The ground-state spin of Mn₆Fe₃ as a triangle of triangles

Sites 1, 3, 4, 6, 7, 9 are Mn³⁺ (s = 2); sites 2, 5, 8 are Fe³⁺ (s = 5/2). H = Σ J Sᵢ·Sⱼ over 12 bonds (model values, cm⁻¹):
J = 10 on 1–2, 1–3, 2–3, 4–5, 4–6, 5–6, 7–8, 7–9, 8–9
J = −8 on 1–9, 3–4, 6–7
Without diagonalizing, which total spin from 1/2 to 39/2 has the least energy E(S)? M is the total Sᶻ.

Bounds are rounded outwards (lower ones down, upper ones up) unless marked “about”. Differences and the percentage come from the printed bounds.

Lieb–Mattis fails on the loop 1–2–3–1, with its 3 antiferromagnetic bonds. A best collinear state turns 2, 5, 8 down and frustrates 1–3, 4–6, 7–9, for an energy −516 + 2×120 = −276 and |M| = 9/2.

S(A) sums the spins on the sites A, and a ⊗ b → c gives the sizes of two spins and of their sum. In a coupled state Sᵢ acts as gᵢS(A) (projection theorem), with g = 1 at first. Joining A to B adds the energy K times the product S(A)·S(B), where K = Σ J gᵢgⱼ over the bonds between them:
  Align S(3,4,9) to 6: g = 1/3, inner bonds −8×4 = −32.
  Align S(5,8) to 5: g = 1/2.
  Align S(6,7) to 4: g = 1/2, inner bonds −8×4 = −32.
  S(5,8) with S(6,7), 5 ⊗ 4 → 4: product (20 − 30 − 20)/2 = −15, K = 2×10×(1/2)×(1/2) = 5, energy −75; g scales by (30 − 15)/20 = 3/4 and 1/4.
  S(3,4,9) with S(5,6,7,8), 6 ⊗ 4 → 2: product (6 − 42 − 20)/2 = −28, K = 2×10×(1/3)×(3/8) + 2×10×(1/8)×(1/3) = 10/3, energy −280/3; g scales by (42 − 28)/6 = 7/3 and −4/3.
  S₁ with S(3…9), 2 ⊗ 2 → 4: product (20 − 6 − 6)/2 = 4, K = 10×(7/9) − 8×(7/9) = 14/9, energy 56/9; g scales by 1/2 and 1/2.
  S(1,3…9) with S₂, 4 ⊗ 5/2 → 3/2: product (3.75 − 20 − 8.75)/2 = −12.5, K = 10×(1/2) + 10×(7/18) = 80/9, energy −1000/9.
So min E ≤ −2×32 − 75 − 280/3 + 56/9 − 1000/9 = −3035/9, with S = 3/2. A matrix-product state certifies E(1/2) ≤ −369.87. Any sector with a lower bound above that is out.

Split H − 15M into solvable pieces, whose minima add up to a lower bound. M′ is a piece's own M:
  −8 S₁·S₉ is least at 2 ⊗ 2 → 4: 8×(−4) = −32; likewise S₃·S₄ and S₆·S₇
  5 S(1,2,3)² − 15M′ is least at spin 1/2: 5×0.75 − 15×(1/2) = −3.75; likewise S(4,5,6)² and S(7,8,9)²
The pieces' fields total 15 on every site. Subtract the squares' s(s+1) terms, 311.25. The sum is −3×32 − 3×3.75 − 311.25 = −418.5, so at M = S, E(S) ≥ −418.5 + 15S. That reaches −369.87 at S ≈ 3.24, and excludes S ≥ 7/2.

A moment bound minimizes ⟨H⟩ requiring only ⟨O†O⟩ ≥ 0 for spin polynomials O of a given degree (at degree 3, scalars and vectors on connected sites), and that S² acts as S(S+1) in the moments used. Optimality adds two facts about a sector's lowest state: ⟨[H, Sᵢ·Sⱼ×Sₖ]⟩ = 0, and ⟨[O, [H, O]]⟩ ≥ 0 for O = Σ c Sᵢ·Sⱼ. Certified bounds on E(S) (costs are for S = 1/2), with a dash where one wasn't run:
S | multiplets | degree 1 (8 moments, <0.1 s) ≥ | degree 2 (132, 0.2 s) ≥ | + optimality (132, 0.4 s) ≥ | + degree 3 (446, 0.9 s) ≥ | trial ≤
1/2 | 12,630 | −454.01 | −377.86 | −376.74 | −373.30 | −369.87
3/2 | 23,700 | −449.01 | −373.08 | −371.98 | −368.60 | −365.95
5/2 | 31,950 | −440.67 | −364.73 | – | – | –
The spins not listed are already excluded.

Degree 1 removes none; degree 2 removes S = 5/2; optimality removes none; degree 3 removes S = 3/2. E(1/2) is enclosed to 3.43 cm⁻¹ (0.93% of 369.87). So the ground state has S = 1/2, and not the collinear 9/2. The lowest level of another spin lies between −368.6 + 369.87 = 1.27 and −365.95 + 373.3 = 7.35 cm⁻¹ higher. In H − hM, no higher spin crosses before h = 1.27 cm⁻¹, about 1.4 T at g = 2 (0.9337 cm⁻¹ per tesla).

Uncertified, symmetrized ⟨Sᵢ·Sⱼ⟩ at S = 1/2 in the last relaxation (trial state in brackets), for one bond of each symmetry class: −4.24 (−4.12) on 1–2, −1.11 (−1.24) on 1–3, 3.57 (3.57) on 1–9.